An electron in a fourfold-symmetric island with 9 facets

In nm, the crystal is cut out by z ≥ 0, x + y ≤ 6 and x + z ≤ 7, with their images under x → −x, y → −y and x ↔ y. Bound the lowest eigenvalue λ of the continuum −∇² with hard walls, and the confinement energy 38.1λ/m meV for an effective mass of m = 0.04 electron masses.

Bounds are rounded outwards (lower ones down, upper ones up). Gaps, percentages and energies in meV come from the printed bounds.

facet | copies | corners | area | distance from (0, 0, 3) | copies×area/distance
z = 0 | 1 | (0, −6, 0), (6, 0, 0), (0, 6, 0), (−6, 0, 0) | 72 | 3 | 24
x + y = 6 | 4 | (6, 0, 1), (6, 0, 0), (0, 6, 0), (0, 6, 1), (3, 3, 4) | 15√2 | 3√2 | 20
x + z = 7 | 4 | (6, 0, 1), (3, 3, 4), (0, 0, 7), (3, −3, 4) | 18√2 | 2√2 | 36

The volume is 72 + 120 + 96 = 288, and a ball of that volume has a lower level (Faber–Krahn), so λ ≥ 0.5880. A trial state that is constant on scaled copies of the surface gives λ ≤ π²Σ(area/distance)/(3×volume) ≈ π²×80.000/(3×288.00), at most 0.9139.

The section at height z has the area S = 72 for 0 ≤ z ≤ 1, 68 + 8z − 4z² for 1 ≤ z ≤ 4 and 196 − 56z + 4z² for 4 ≤ z ≤ 7. By Faber–Krahn in the plane it costs at least V = (2.4048255…)²π/S, so the lowest level of −f″ + Vf is a lower bound. With each slab's least V, integrate −f″ + Vf = 0.621f downwards from f(7) = 0:

down to z | largest S | V ≥ | −f′/f
6.8 | 0.1600 | 113 | 10.9
6.4 | 1.440 | 12.6 | 3.69
6 | 4.000 | 4.54 | 2.24
5.6 | 7.840 | 2.31 | 1.57
5.2 | 12.96 | 1.40 | 1.17
4.8 | 19.36 | 0.938 | 0.885
4.4 | 27.04 | 0.671 | 0.669
4 | 36.00 | 0.504 | 0.490
3.6 | 44.96 | 0.404 | 0.335
3.2 | 52.64 | 0.345 | 0.197
2.8 | 59.04 | 0.307 | 0.064
2.4 | 64.16 | 0.283 | −0.072
2 | 68.00 | 0.267 | −0.223
1.6 | 70.56 | 0.257 | −0.409
1.2 | 71.84 | 0.252 | −0.671
0.8 | 72.00 | 0.252 | −1.13
0.4 | 72.00 | 0.252 | −2.38
0 | 72.00 | 0.252 | −90

With no node, λ ≥ 0.621. Among states even under x → −x and y → −y, Liu's Crouzeix–Raviart bound (10624 faces) puts the first two levels above 0.670 and 1.4. Given the second, Lehmann–Goerisch turns each Ritz upper bound into a lower one, here with polynomials on 48 tetrahedra:

degree | functions | lower | upper | gap/upper | time
2 | 62 | 0.705 | 0.751 | 6.1% | 10 ms
3 | 210 | 0.7274 | 0.7288 | 0.19% | 30 ms
4 | 500 | 0.72803 | 0.72819 | 0.022% | 60 ms
6 | 1698 | 0.728115 | 0.728131 | 0.0022% | 0.4 s

With 0.728115 ≤ λ ≤ 0.728131, the energy is 693.529 to 693.545 meV, of which Faber–Krahn proves 81% and the slices 85%. The lowest level that is odd under x → −x lies in [1.26931, 1.26991], by the same method, so it is 515.47 to 516.06 meV higher.